The 4fσ level of BBe⁸⁺ at R = 1 bohr

An electron in ℝ³ has H = −½Δ − 5/r_A − 4/r_B in atomic units, with A and B fixed 1 apart. In ξ = r_A+r_B and η = r_B−r_A, 4fσ has axial angular momentum m = 0, no node in ξ and 3 nodes in η. We enclose the 4fσ eigenvalue E.

Bounds are rounded outwards (lower ones down, upper ones up). Gaps and percentages come from the printed numbers, unless stated otherwise.

At R = 0 the level is the 4f state of charge 9, at −81/32. 1sσ, 2pσ, 3dσ and 4fσ never cross, so at large R they end at −25/2 (n = 1 on A), −8 (n = 1 on B), −25/8 (n = 2 on A) and −2 (n = 2 on B), 4fσ with parabolic numbers n₁ = 0, n₂ = 1. The united-atom series −81/32 − (9/56)R² estimates −2.692, without proof.

With E = −2p², 2r_Ar_B(H−E) splits into
X = −∂(ξ²−1)∂ + p²(ξ²−1) − 9ξ on ξ > 1 and Y = −∂(1−η²)∂ + p²(1−η²) − η on |η| < 1.
Let α be X's lowest eigenvalue, and β Y's fourth. Both grow with p, and they cancel at the p of 4fσ. So any p and λ with α ≥ λ ≥ −β prove E ≥ −2p², and the reverse inequalities prove the reverse.

For a lower bound take p = 1.175 and λ = −12.6, and put ν = 9/2p = 180/47 and x = 2.35(ξ−1). Expand in Laguerre functions, f = e^(−x/2) Σ cₖLₖ(x). X is the diagonal 4.7(k+1/2) − ν(ν−1) − 9, plus D†D with D = x d/dx + x/2 − 133/47. D†D is a sum of squares that link neighbouring k. Dropping the squares that reach k ≥ 3 can only lower X + 12.6. It leaves a diagonal tail ≥ 9.21 and this form, exact in the proof and rounded here:
−4.887c₀² − 0.1875c₁² + 4.513c₂² + (2.830c₀ + c₁)² + (1.830c₁ + 2c₂)².
Gaussian elimination, here and below on the exact form, gives the pivots 3.12 (c₀), 1.59 (c₁), 0.112 (c₂). Each negative one counts an eigenvalue under λ, and with no negative pivot, α ≥ −12.6.

On series Σ (2l+1)uₗPₗ(η) of Legendre polynomials, Y − 12.6 has the form Σ [(2l+1)(l²+l−13.6)uₗ² + (l+1)(uₗ−uₗ₊₁)² + 1.380625(l+1)(l+2)(uₗ−uₗ₊₂)²/(2l+3)]. Dropping the squares that reach l ≥ 7 leaves a tail ≥ 42.4 and this symmetric 7×7 band matrix:
l | diagonal | to l+1 | to l+2 | pivot
0 | −11.68 | −1 | −0.9204 | −11.7
1 | −30.14 | −2 | −1.657 | −30.1
2 | −29.71 | −3 | −2.367 | −29.5
3 | 0.5248 | −4 | −3.068 | 0.900
4 | 72.73 | −5 | −3.765 | 57.1
5 | 194.5 | −6 | – | 178
6 | 379.0 | – | – | 378
With 3 negative pivots, β ≥ 12.6 and E ≥ −2(1.175)² ≥ −2.762.

For an upper bound keep every square, but set the coefficients with k ≥ 3 or l ≥ 7 to zero, which can only raise α and β. At p = 1.165, λ = −12.7 and ν = 900/233, X + 12.7 gives
−5.027c₀² − 0.3675c₁² + 4.293c₂² + (2.863c₀ + c₁)² + (1.863c₁ + 2c₂)² + (0.8627c₂)²,
with pivots 3.17 (c₀), 1.51 (c₁), −0.125 (c₂), so α < −12.7. Y − 12.7 gives Σ [(2l+1)(l²+l−13.7)uₗ² + (l+1)(uₗ−uₗ₊₁)² + 1.357225(l+1)(l+2)(uₗ−uₗ₊₂)²/(2l+3)]:
l | diagonal | to l+1 | to l+2 | pivot
0 | −11.80 | −1 | −0.9048 | −11.8
1 | −30.47 | −2 | −1.629 | −30.4
2 | −30.27 | −3 | −2.327 | −30.1
3 | −0.2553 | −4 | −3.016 | 0.111
4 | 71.73 | −5 | −3.702 | −56.5
5 | 197.7 | −6 | – | 321
6 | 389.7 | – | – | 390
With 4 negative pivots, β < 12.7 and E < −2.714.

Keeping N Laguerre and L Legendre terms, and tuning p, gives these bounds on E. The spreads are the distances between the two bounds on α, and on β, at the true p.
N | L | α spread | β spread | lower | upper | gap/(−E) | time
0 | 0 | – | – | −5.06 | none | – | 6 ms
2 | 5 | 2 | 0.4 | −3.08 | −2.49 | 22% | 10 ms
3 | 7 | 0.07 | 0.0002 | −2.738 | −2.721 | 0.62% | 9 ms
4 | 7 | 4×10⁻⁵ | 0.0002 | −2.729462 | −2.729410 | 0.0019% | 9 ms
5 | 9 | 9×10⁻⁷ | 1×10⁻⁸ | −2.72941535 | −2.72941512 | 8.4×10⁻⁶% | 8 ms
The first row, with no squares, solves 2p + 4.5/p − 20.25/p² = −2. With long cuts but one whole group of squares omitted, the bound is −4.05 without D†D (48% too low), −3.00 without (1−η) (9.9% too low) and −2.92 without p²(1−η²) (7.0% too low). The estimate −2.692 was 1.4% too high.

Uncertified, the eigenfunctions of X and Y for 4fσ have ⟨ξ⟩ = 2.799, ⟨ξ²⟩ = 8.965, ⟨η⟩ = −0.021 and ⟨η²⟩ = 0.503. So ⟨1/r_A⟩ = 2(2.799 − 0.021)/(8.965 − 0.503) = 0.657, ⟨1/r_B⟩ = 2(2.799 + 0.021)/(8.965 − 0.503) = 0.667. Their unrounded values give ⟨−½Δ⟩ = 3.22 and, by the virial theorem, dE/dR = −0.49.

Going through the united atom's n = 4 shell, cuts that reach a gap of 0.01% before rounding give:
level | ξ, η nodes | p | N | L | E
4sσ | 3, 0 | 0.96 | 7 | 5 | [−1.8522, −1.8521]
4pσ | 2, 1 | 1.1 | 4 | 5 | [−2.5856, −2.5854]
4pπ | 2, 0 | 1.0 | 5 | 4 | [−2.0791, −2.0789]
4dσ | 1, 2 | 1.2 | 4 | 6 | [−3.0730, −3.0726]
4dπ | 1, 1 | 1.1 | 4 | 5 | [−2.5637, −2.5635]
4dδ | 1, 0 | 1.1 | 4 | 4 | [−2.2573, −2.2572]
4fσ | 0, 3 | 1.2 | 4 | 7 | [−2.7295, −2.7294]
4fπ | 0, 2 | 1.2 | 4 | 6 | [−2.6507, −2.6506]
4fδ | 0, 1 | 1.1 | 3 | 5 | [−2.5160, −2.5159]
4fφ | 0, 0 | 1.1 | 3 | 4 | [−2.3724, −2.3723]
This proves 4dσ < 4fσ < 4fπ < 4pσ < 4dπ < 4fδ < 4fφ < 4dδ < 4pπ < 4sσ.